Rabi-coupled bosons on the chain at filling 1

Each site of the infinite chain holds any number of bosons a and b, with n = n_a + n_b. A site has 2 neighbours.
H = −Σ_⟨ij⟩ K_ij + Σ u_i, with K_ij = a_i†a_j + b_i†b_j + h.c. and u = 3n_a(n_a − 1) + 3n_b(n_b − 1) − 3n_a n_b − (a†b + b†a).
Bound e, the lowest energy per site at mean density ⟨n⟩ = 1.

Bounds and percentage ranges are rounded outwards (lower ends down, upper ends up). Gaps and other percentages come from the printed numbers.

Anderson's bound writes H as a sum of overlapping cluster Hamiltonians h, each at least its lowest level. A chemical potential handles the density: replacing u by v = u + 3n shifts e by 3. Each h conserves N = Σ n, so small N can be diagonalized (levels at or near the minimum are rounded down, to certified floors). For the tail of large N, h is bounded by a sum of one-site floors, since ±K_ij ≤ n_i + n_j, and minimizing over the composition, with a†b + b†a ≤ n, gives u ≥ ¾n² − 4n.
A bond has h = −K₁₂ + ½(v₁ + v₂). On |b, b⟩, |a, b⟩, |a, a⟩, |b², 0⟩, |ab, 0⟩, |a², 0⟩ (symmetrized) it is [3, −½√2, 0, −2, 0, 0; −½√2, 3, −½√2, 0, −2, 0; 0, −½√2, 3, 0, 0, −2; −2, 0, 0, 6, −½√2, 0; 0, −2, 0, −½√2, 3/2, −½√2; 0, 0, −2, 0, −½√2, 6]. For N = 0…7 the lowest levels are 0, 0, −0.2617, −0.097, 0.149, 0.926, 1.949, 3.364. For whole n the floor is 0.375n² − 1.5n ≥ n − 4.125 on each end, so h ≥ N − 8.25, which is at least −0.25 from N = 8 on. So e ≥ −3 − 0.2617 ≥ −3.262.

For the star of bonds around a site, let h be 0.5u + 1.47n at the centre, plus the mean of 0.5u + 1.43n − K over its 2 neighbours. For N = 0…6 the lowest levels are 0, −0.033, −0.179, −0.2141, −0.211, −0.091, 0.13, and none is below 0.524 from there to N = 12. For whole n the floor is 0.375n² − 1.53n ≥ n − 4.215 on the centre and 0.1875n² − 0.785n ≥ n − 4.2375 on each of 2 tips, so h ≥ N − 12.69, which is at least 0.31 from N = 13 on. The stars add up to H with u replaced by u + 2.9n, so e ≥ −2.9 − 0.2141 ≥ −3.115.

Trial states bound e from above. The best Gutzwiller product of one-site states that was found has probabilities P(0), P(1), … ≈ 0.340, 0.373, 0.239, 0.044, 0.004, <0.001, … with |⟨a⟩| = 0.66 and |⟨b⟩| = 0.66. From its unrounded amplitudes, on-site energy −1.223 and hopping −1.752 give e ≤ −2.975. Products of clusters of 2 sites, holding 1/2 of the bonds, give −3.001. Matrix-product states of bond dimension 2, 4 and 8 give −3.005, −3.043 and −3.047.

In the table, a cluster's bonds first have equal weights within a class, each with its share of its ends. Then each u, n and bond gets its own weight. The chemical potential is optimized for every entry. Sectors up to the listed N are certified one by one, on symmetric states, which hold the lowest level by Perron–Frobenius. An asterisk means that the tail's floor is reached, so a higher N could do better. Gaps from the reweighted bounds to −3.047 are relative to T = 1.80, the size of the hopping energy in the matrix-product state.
clusters | sites | N ≤ | states in the largest sector | e ≥ (equal) | e ≥ (reweighted) | gap | seconds
bonds | 2 | 18 | 670 | −3.262 | −3.262 | 12% | 0.2
stars | 3 | 13 | 4368 | −3.115 | −3.115 | 3.8% | 0.5
4 consecutive sites | 4 | 16 | 122661 | −3.098 | −3.092* | 2.5% | 55

For the 4 consecutive sites, leaving the weights of n, of u or of the bonds unoptimized gives −3.096, −3.095 or −3.097. With all weights free, also making equivalent sites agree on every P(n) up to n = 4 gives −3.091. Thus −3.091 ≤ e ≤ −3.047, and the Gutzwiller bound is too high by 4.0% to 6.5% of T.

With the hopping scaled by s, using reweighted stars:
s | e ≥ | Gutzwiller e ≤
1/4 | −1.863 | −1.795
1/2 | −2.222 | −2.140
3/4 | −2.655 | −2.545
5/4 | −3.583 | −3.419
3/2 | −4.057 | −3.873
2 | −5.017 | −4.800
As e is concave in s, the true hopping energy at s = 1 is at least (−5.017 + 3.047)/1 = −1.97 and at most (−3.047 + 2.222)/0.5 = −1.65.